Band bottom of a tetragonal array of quantum dots with space group P4/nmm

A particle in the infinite continuum has H = −∇²/(4π²) + V. The cell is spanned by perpendicular vectors of lengths 1, 1 and 1.5. With centres in fractional coordinates, V = −1.5 in balls of radius 0.28 centred at (1/4, 1/4, 0.8) and (3/4, 3/4, 0.2); and V = 0 elsewhere. Bound its least energy E₀.

Bounds are rounded outwards (lower ones down, upper ones up), and each term in a sum's upper bound is rounded up. Percentage widths come from the printed numbers.

The balls fill f = 2×(4π/3)×0.28³/1.5 ≈ 0.122603 of the cell. So ⟨V⟩ ≈ −0.183905, its variance is σ² ≈ 0.2420, and −1.5 ≤ E₀ ≤ −0.183. Wave vectors are listed in the reciprocal basis, so exp(2πi G·r) is periodic for integers G = (h, j, l), and |G|² = h² + j² + (4/9)l². The ground state is periodic, and every wave but the constant has kinetic energy t = |G|² ≥ 4/9. Temple's bound fails, since 4/9 − 1.5 doesn't exceed ⟨V⟩. Capping all those t at 4/9 lowers H to 4/9 + V minus 4/9 times the projector on the constant. So E is a lower bound if 4/9 + V − E is positive, with harmonic mean at least 4/9. At E = −1.129 that mean is 1/(0.122603/(4/9 − 0.371) + 0.877397/(4/9 + 1.129)) ≈ 0.4490.

The Fourier coefficients are V(G) = V f F S, where F = 3(sin x − x cos x)/x³ at x = 2π|G| × radius, and S is the mean of exp(−2πi G·r) over the centres. Let w sum |V(G)|² over a set of equivalent G, so that by Parseval the w total σ². Among the first shells, it vanishes for (1, 0, 0). Off the constant, H ≥ t − 1.5, so by the Schur complement any E below −19/18 with Σ w/(t − 1.5 − E) ≤ ⟨V⟩ − E is a lower bound. Try E = −1.063, with F and w calculated from unrounded values:

G | count | t | x | F | S | w | w/(t − 0.437) ≤
(0, 0, 1) | 2 | 4/9 | 1.17 | 0.869 | 0.309 | 0.004878 | 0.6553
(1, 0, 1) | 8 | 13/9 | 2.11 | 0.619 | 0.951 | 0.09368 | 0.0930
(0, 0, 2) | 2 | 16/9 | 2.35 | 0.548 | −0.809 | 0.01327 | 0.0099
(1, 1, 0) | 4 | 2 | 2.49 | 0.503 | −1 | 0.03425 | 0.0220
(1, 1, 1) | 8 | 22/9 | 2.75 | 0.422 | −0.309 | 0.00459 | 0.0023
(1, 0, 2) | 8 | 25/9 | 2.93 | 0.366 | 0.588 | 0.01253 | 0.0054
(1, 1, 2) | 8 | 34/9 | 3.42 | 0.226 | 0.809 | 0.00906 | 0.0028

The remaining 0.0697, or 29% of σ², has t ≥ 4 and adds at most 0.0196. The total, 0.8103, is under ⟨V⟩ − E ≥ 0.8790, so E₀ ≥ −1.063, which beats −1.129.

In real space, cut out a ball of radius 0.463 around each dot, with a free (Neumann) wall, which can only lower the energy. These don't overlap, and H ≥ 0 between them. At E = −0.499 the radial solution sin(qr)/r has q ≈ 6.286, no node, and u′/u ≈ −4.78 at r = 0.28. The outer solution, with decay rate 4.4384 and no slope at the wall, has the lower value −4.79 there. Joined, they make a positive u with Hu ≥ Eu, so E₀ ≥ −0.499, which is better than −1.063.

Now keep all waves below t = Λ, and write [g] for a function's matrix in them. Schur's bound subtracts ([V²] − [V]²)/(Λ − 1.5 − E) from [V]. Capping the kinetic energy at Λ replaces [V] by [1/(Λ + V − E)]⁻¹ − Λ + E, since a positive g is at least [1/g]⁻¹. Either way, E is a lower bound if t plus that matrix has no eigenvalue below E.

waves | Λ | Ritz (upper) | Schur | capped | width/(⟨V⟩ − E₀) | time
1 | 4/9 | −0.18 | −1.28 | −1.13 | 482% | 12 ms
17 | 2 | −0.29 | −0.61 | −0.48 | 96% | 11 ms
45 | 4 | −0.362 | −0.428 | −0.410 | 24% | 14 ms
145 | 76/9 | −0.377 | −0.392 | −0.391 | 7.1% | 57 ms
375 | 16 | −0.3805 | −0.3853 | −0.3851 | 2.3% | 0.4 s
1009 | 265/9 | −0.3812 | −0.3832 | −0.3832 | 1.0% | 4.2 s

So −0.3832 ≤ E₀ ≤ −0.3812. The table's percentages take ⟨V⟩ − E₀ as 0.197295. From 145 waves on, the width falls about as Λ^−1.6. The Ritz state has kinetic energy 0.29, and 44% of its weight in the balls, which fill 12%.

Second-order perturbation theory has Σw/t ≈ 0.0110 + 0.0649 + 0.0075 + 0.0171 + 0.0019 + 0.0045 + 0.0024, plus at most 0.0175. Its energy, in [−0.311, −0.293], is provably too high.

At other strengths:

V scaled by | ⟨V⟩ | capped, one wave | E₀ from 375 waves
−1 | 0.184 | 0.042 | [0.1106, 0.1119]
0.25 | −0.046 | −0.113 | [−0.0544, −0.0541]
1 | −0.184 | −1.129 | [−0.3851, −0.3805]
4 | −0.736 | −5.614 | [−3.990, −3.935]